Choosing moments to bound the energy of a five-site cluster with seven bonds in the extended Hubbard model

The five sites have one orbital each, and the seven bonds are 1–2–3–4–5, 2–4, 2–5 and 3–5. The Hamiltonian is H = −t Σ hᵢⱼ + U Σ nᵢ↑nᵢ↓ + V Σ (nᵢ − 1)(nⱼ − 1), where hᵢⱼ = Σσ (c†ᵢσ cⱼσ + h.c.) hops along a bond. Here t = −1, U = 12 and V = 3 on the bonds, so energies are in units of |t|.

E₀ is the lowest energy of this finite lattice model with five electrons. Which of 10 families of constraints raise a lower bound on it most cheaply?

Bounds are rounded outwards (lower ones down, upper ones up), and in the table of candidates, shares between 1.5% and 2% are rounded down. Unless stated otherwise, gaps and percentages come from the printed numbers.

The one-electron levels are −1.514, −1 (twice), 0.428 and 3.086, so five free electrons leave an open shell, with three in the two orbitals at −1, at a total of −6.03. With the interaction, the best determinant found gives E₀ ≤ −1.0842, and a numerical eigenvector of spin 1/2 over 100 determinants gives E₀ ≤ −1.4395. Their difference, 0.3553, serves as the correlation energy.

A ground state chosen with total Sᶻ = ½ makes the matrix ⟨A†B⟩ positive semidefinite for A, B in any list of operators, and has ⟨A†(Σnᵢ − 5)⟩ = ⟨A†(Sᶻ − ½)⟩ = 0, so the least ⟨H⟩ under these conditions is a lower bound. The first list has 1, cᵢσ, nᵢ, nᵢ↑nᵢ↓, cᵢ↑cᵢ↓, the spins Sᵢ and their adjoints. Averaging over the six permutations of the sites that preserve H leaves 58 unknown moments, and the bound is −5.6212. No state has the optimal moments found. They make site 2 empty, single and double with probabilities p₀ = 0.000, p₁ = 1.000 and p₂ = 0.000, for which Cauchy–Schwarz limits √(⟨h₁₂⟩² + ⟨h₂₃⟩² + ⟨h₂₄⟩² + ⟨h₂₅⟩²) to √(8p₁)(√p₀ + √p₂) = 0.00, yet they have √(1.758² + 0.426² + 0.426² + 0.426²) = 1.91.

At site 3 the equations of motion are
  [c₃↑, H] = c₂↑ + c₄↑ + c₅↑ + 12n₃↓c₃↑ + φc₃↑,
  [n₃↓c₃↑, H] = 12n₃↓c₃↑ + φn₃↓c₃↑ + (n₃↓c₂↑ − S⁻₃c₂↓ + c†₂↓c₃↑c₃↓) + (n₃↓c₄↑ − S⁻₃c₄↓ + c†₄↓c₃↑c₃↓) + (n₃↓c₅↑ − S⁻₃c₅↓ + c†₅↓c₃↑c₃↓),
where φ = 3(n₂ − 1) + 3(n₄ − 1) + 3(n₅ − 1) is the potential of the other sites.
They suggest some of these 10 candidates, each taken together with adjoints, spin-rotated images and i ↔ j:
- Hubbard operators: nᵢ↓cᵢ↑ on the 5 sites
- bond hops: c†ᵢσ cⱼσ′ on the 7 bonds
- bond pairs: cᵢσ cⱼσ′ on the 7 bonds
- spin-dressed electrons: Sᶻᵢcⱼ↑ + S⁻ᵢcⱼ↓ on the 7 bonds
- pair-dressed holes: c†ⱼ↓cᵢ↑cᵢ↓ on the 7 bonds
- spin-3/2 operators: S⁺ᵢcⱼ↓ on the 7 bonds
- electron triples: cᵢ↑cᵢ↓cⱼ↑ on the 7 bonds
- distant charge dressings: nᵢcₖ↑ on the 3 pairs i, k two bonds apart
- distant hops: c†ᵢσ cₖσ′ on the 3 pairs i, k two bonds apart
- two-site density matrices: ρ ⪰ 0 on the 7 bonds

Each round tries every candidate left. The table gives the share of the remaining gap that it closes, and in brackets the moments that it adds. Of those that close at least 2% and a third of the round's largest share, the best per added moment is kept. A row ends when its family is kept. We stop after six rounds. Figures for sets whose bounds aren't printed use unrounded values.

candidate | round 1 | round 2 | round 3 | round 4 | round 5 | round 6
Hubbard operators | 78% (22) | 67% (6)
bond hops | 94% (75) | 83% (65) | 54% (65) | 17% (43) | 1% (37) | 3% (23)
bond pairs | 83% (45) | 57% (35) | 12% (35) | 0% (25) | 0% (21) | 7% (5)
spin-dressed electrons | 0% (70) | 5% (54) | 89% (68)
pair-dressed holes | 52% (54) | 1.8% (44) | 11% (62) | 23% (75) | 22% (82)
spin-3/2 operators | 0% (95) | 2% (81) | 10% (95) | 62% (59)
electron triples | 0% (64) | 2% (52) | 1% (52) | 1% (44) | 0.3% (44) | 7% (4)
distant charge dressings | 11% (20) | 0% (20) | 0.1% (22) | 0% (47) | 0.3% (60) | 3% (75)
distant hops | 9% (26) | 0% (26) | 0% (22) | 0.4% (15) | 0.3% (12) | 0.3% (10)
two-site density matrices | 72% (16)

round | added | moments | largest block | seconds for the kept set | E₀ ≥ | gap/correlation energy
1 | two-site density matrices | 74 | 11 | 0.07 | −2.6040 | 328%
2 | Hubbard operators | 80 | 11 | 0.08 | −1.8244 | 108%
3 | spin-dressed electrons | 148 | 17 | 0.1 | −1.4820 | 12%
4 | spin-3/2 operators | 207 | 26 | 0.7 | −1.4558 | 4.6%
5 | pair-dressed holes | 289 | 35 | 1.0 | −1.4522 | 3.6%
6 | electron triples | 293 | 35 | 0.9 | −1.4513 | 3.3%

The spin-dressed electrons work together with the Hubbard operators: they raise the bound by 0.054 in round 2, but by 0.3424 in round 3. Once the two-site density matrices are in, the gain from bond hops falls from 3.950 to 0.961. Leaving one family out of the final set multiplies its gap by 1.01 (two-site density matrices), 32 (Hubbard operators), 17 (spin-dressed electrons), 2.5 (spin-3/2 operators), 1.38 (pair-dressed holes) and 1.08 (electron triples).

Here are some uncertified moments of the optima found, beside the symmetry-averaged trial state's. Some spin correlations are left out.

moment | round 1 | round 2 | round 6 | trial state
⟨n₁⟩ | 0.999 | 0.995 | 0.998 | 0.999
⟨n₂⟩ | 1.004 | 0.999 | 0.996 | 0.995
⟨n₃⟩ | 0.999 | 1.002 | 1.002 | 1.002
⟨n₁↑n₁↓⟩ | 0.024 | 0.026 | 0.018 | 0.018
⟨n₂↑n₂↓⟩ | 0.051 | 0.044 | 0.037 | 0.036
⟨n₃↑n₃↓⟩ | 0.043 | 0.031 | 0.029 | 0.028
⟨h₁₂⟩ | −0.722 | −0.859 | −0.680 | −0.675
⟨h₂₃⟩ | −0.612 | −0.384 | −0.296 | −0.287
⟨h₃₄⟩ | −0.631 | −0.428 | −0.386 | −0.386
⟨S₁·S₂⟩ | – | – | −0.548 | −0.546
⟨S₂·S₃⟩ | – | – | −0.119 | −0.121
⟨S₃·S₄⟩ | – | – | −0.228 | −0.232

The mean occupations per one-electron orbital, each rounded on its own, are:

level | round 1 | round 2 | round 6 | trial state
−1.514 | 1.560 | 1.500 | 1.371 | 1.362
−1.000 | 1.314 | 1.216 | 1.195 | 1.195
0.428 | 0.740 | 0.709 | 0.783 | 0.787
3.086 | 0.072 | 0.358 | 0.456 | 0.461

With the multipliers checked in interval arithmetic, the families kept give −1.4513 ≤ E₀ ≤ −1.4395. For other values of V, here is the bracket with the first list and Hubbard operators, and the share of it that one more family closes.

V | 0 | 1.5 | 6 | 12
E₀ ≤ | −1.116 | −1.258 | −1.996 | −5.497
E₀ ≥ | −1.851 | −2.073 | −3.149 | −7.718
bond hops | 70% | 73% | 80% | 43%
bond pairs | 43% | 45% | 38% | 9%
spin-dressed electrons | 95% | 92% | 71% | 10%
pair-dressed holes | 11% | 11% | 11% | 13%
spin-3/2 operators | 2% | 2% | 3% | 1%
electron triples | 27% | 35% | 47% | 84%
distant charge dressings | <0.1% | 4% | 19% | 20%
distant hops | 0% | 0.2% | 2% | 7%
two-site density matrices | 57% | 57% | 59% | 88%